A moment bootstrap for the attractive Hubbard model on the two-leg ladder with flux π at n = 1

Spin-½ electrons move on an infinite one-dimensional lattice with sites A and B in each cell. Each cell's bonds, with the far end's cell offset in brackets, are of two types:
  α: A–A(1), with t = 1; B–B(1), with t = −1
  β (rungs): A–B, with t = 1
Each site has three bonds.

  H = −Σ_bonds t T_ij + Σ_sites (U/2) q_i²,

with T_ij = Σ_σ (c†_iσ c_jσ + h.c.) and q_i = n_i − 1. Here U = −2. There is n = 1 electron per site, and e is the ground-state energy per site. Which families of operators raise the lower bound on e most?

Bounds on e are rounded outwards (lower ones down, upper ones up). Gaps and percentages come from the rounded bounds.

For any operators O_a, the matrix ⟨O_a† O_b⟩ is positive semidefinite. The expectation values (moments) of a ground state averaged over the symmetries of H, particle–hole included, obey this. So the least energy of all symmetric moments that do, and that have the given density, is a lower bound, which a sum of squares certifies. Symmetries may change signs of c, so within a type a hopping on a bond of opposite t counts with a minus sign. Sites are named by position, so B1 is site B of cell 1. The equation of motion
  [c↑(A1), H] = −[c↑(A0) + c↑(B1) + c↑(A2)] − 2(n↓(A1) − ½) c↑(A1)
suggests which O to try.

Positive density matrices on single bonds, kept throughout, give e ≥ −3.54139. At that optimum the amplitudes g = ⟨c†_i↑ c_j↑⟩ around a site have Σg² = 3 × 0.4932² ≈ 0.730, above Pauli's limit ⟨n↑⟩(1 − ⟨n↑⟩) = 0.500 × 0.500 ≈ 0.250. Operators are taken from windows: those of radius 0 to 4, counted in bonds, around the sites A0 A1 hold 2, 6, 10, 14 and 18 sites. Taking as O every c_i and c†_i in the largest window gives −2.58379. That optimum has Σg² = 3 × 0.278² ≈ 0.232. The site is empty, spin up, spin down or doubly occupied with probabilities 0.458, 0.042, 0.042 and 0.458, for which Cauchy–Schwarz allows 0.042(√0.458 + √0.458)² ≈ 0.077, so no state has these moments. Adding b_iσ = (2n_i,−σ − 1)c_iσ gives −2.25595. With windows of radius 0, 1, 2, 3 and 4 this bound is −3.54139, −2.30278, −2.26377, −2.25730 and −2.25595.

Upper bounds come from trial states. Uncorrelated sites, filled at random so as to minimize just the on-site terms, have energy −1. A Hartree–Fock state with no appreciable local spins and about equal densities on all sites gives e ≤ −2.17760. Matrix-product states of bond dimension 16, 40 and 100 give e ≤ −2.20479, −2.22652 and −2.22751. A gap is the distance from a lower bound to −2.22751, relative to the energy −1 + 2.22751 = 1.22751 gained over the uncorrelated sites.

Each round now tries every remaining family and keeps the best. One-site operators fill the window of radius 3, and the others that of radius 2, which has 12 bonds. Here a pair i, j is a bond; a triple i, j, k is any three connected sites; l is two bonds from i; S is the spin. Adjoints and all spin components are included. The 4-site ρ is the density matrix of the sites A0 B0 A1 B1. A ground state also has ⟨[H, O]⟩ = 0, which is tried for number-conserving O of low degree whose equation needs no new moments. Trials above a size limit were skipped. Each entry is the rise of the rounded lower bound, in percent of the distance 0.02844 from −2.25595 to the upper bound, and 0 stands for anything under 0.05.
family | new moments at first | round 1 | round 2 | round 3 | round 4 | round 5 | round 6
{n_i, n_i², S_i, c†_i c_j} | 107 | 0 | 0 | 0 | 0 | 0.2 | 0
{c_i c_i, c_i c_j} | 42 | 0 | 0 | 0 | 0 | 0 | 0.1
q_i c_j | 60 | 40.2 | 12.8 | 3.4 | 1.1 | kept | kept
S_i c_j | 80 | 50.2 | kept | kept | kept | kept | kept
c†_i c_j c_j | 59 | 13.7 | 2.4 | 0.8 | 0.5 | 3.6 | kept
S_i S_j | 40 | 0 | 0 | 0 | 0 | 0 | 0
S_i b_j | 80 | 40.7 | 18.4 | kept | kept | kept | kept
c†_i c_j c_k | 774 | 22.0 | 18.1 | 7.5 | not tried | not tried | not tried
c_i c_j c_k | 121 | 0 | 0 | 0 | 0 | 0 | 0
c_i c_l | 46 | 0 | 0 | 0 | 0 | 0 | 0
S_i c_l | 130 | 7.3 | 8.4 | 12.3 | kept | kept | kept
S_i S_l | 58 | 0 | 0 | 0 | 0 | 0 | 0
4-site ρ | 160 | 0 | 0.1 | 0 | 0.1 | 0.2 | 0.4
⟨[H, O]⟩ = 0 | 0 | 0 | 0.2 | 0.2 | 0 | 0 | 0.6
Once q_i c_j is in, the gain from c†_i c_j c_j grows from 0.5% to 3.6%. Most of what q_i c_j offered in round 1 is also supplied by S_i c_j.

In the ladder each row adds to those above it. The last columns are some uncertified means at one optimum. Sums and limits use their unrounded values.
added | moments | largest matrix | seconds for this solve alone | lower bound | gap | q_i² | T_ij on α | T_ij on β | S_i·S_j on α | S_i·S_j on β | Σg² | its Cauchy–Schwarz limit
bonds only | 13 | 4 | <0.1 | −3.54139 | 107% | 0.582 | 1.973 | 1.973 | −0.313 | −0.313 | 0.730 | 0.243
c_i | 21 | 18 | <0.1 | −2.58379 | 29% | 0.916 | 1.112 | 1.112 | −0.063 | −0.063 | 0.232 | 0.077
b_i | 37 | 36 | <0.1 | −2.25595 | 2.3% | 0.651 | 1.001 | 1.208 | −0.155 | −0.179 | 0.216 | 0.227
S_i c_j | 117 | 60 | <0.1 | −2.24166 | 1.2% | 0.628 | 1.008 | 1.210 | −0.072 | −0.105 | 0.219 | 0.233
S_i b_j | 248 | 84 | 0.3 | −2.23644 | 0.73% | 0.619 | 1.008 | 1.219 | −0.074 | −0.108 | 0.220 | 0.236
S_i c_l | 496 | 112 | 0.8 | −2.23293 | 0.44% | 0.613 | 1.003 | 1.233 | −0.074 | −0.111 | 0.221 | 0.237
q_i c_j | 645 | 136 | 1 | −2.23261 | 0.42% | 0.612 | 1.003 | 1.234 | −0.074 | −0.111 | 0.221 | 0.237
c†_i c_j c_j | 822 | 160 | 2 | −2.23158 | 0.33% | 0.608 | 1.004 | 1.238 | −0.075 | −0.111 | 0.222 | 0.238
⟨[H, O]⟩ = 0 | 822 | 160 | 2 | −2.23142 | 0.32% | 0.607 | 1.006 | 1.237 | −0.076 | −0.110 | 0.222 | 0.238
A spin with three neighbours has Σ_j S_i·S_j ≥ −1.25. In the row 'b_i', a site holds a spin with probability 0.349, which allows −0.436, yet the sum is −0.488. The later rows respect this to 0.01.

From the bound −2.23142 after round 6, leaving out c_i costs 0.06403; b_i costs 0.02264; S_i c_j costs 0.00228; S_i c_l costs 0.00120; c†_i c_j c_j costs 0.00118; q_i c_j costs 0.00099; S_i b_j costs 0.00066; ⟨[H, O]⟩ = 0 costs 0.00016.

The gap 0.00391 of the best bound splits among the terms of H by the difference of their uncertified means (each T as on the first bond of its type):
term | coefficient per site | mean in the bound | in the best trial state | part of the gap
q_i² | −1 | 0.60730 | 0.60048 | 0.0068
T_ij on α bonds | −1 | 1.00585 | 0.99813 | 0.0077
T_ij on β bonds | −0.5 | 1.23653 | 1.25782 | −0.0106

Result: −2.23142 ≤ e ≤ −2.22751, a gap of 0.32%. The best mean-field energy found, −2.17760, is too high by 0.04991 to 0.05382.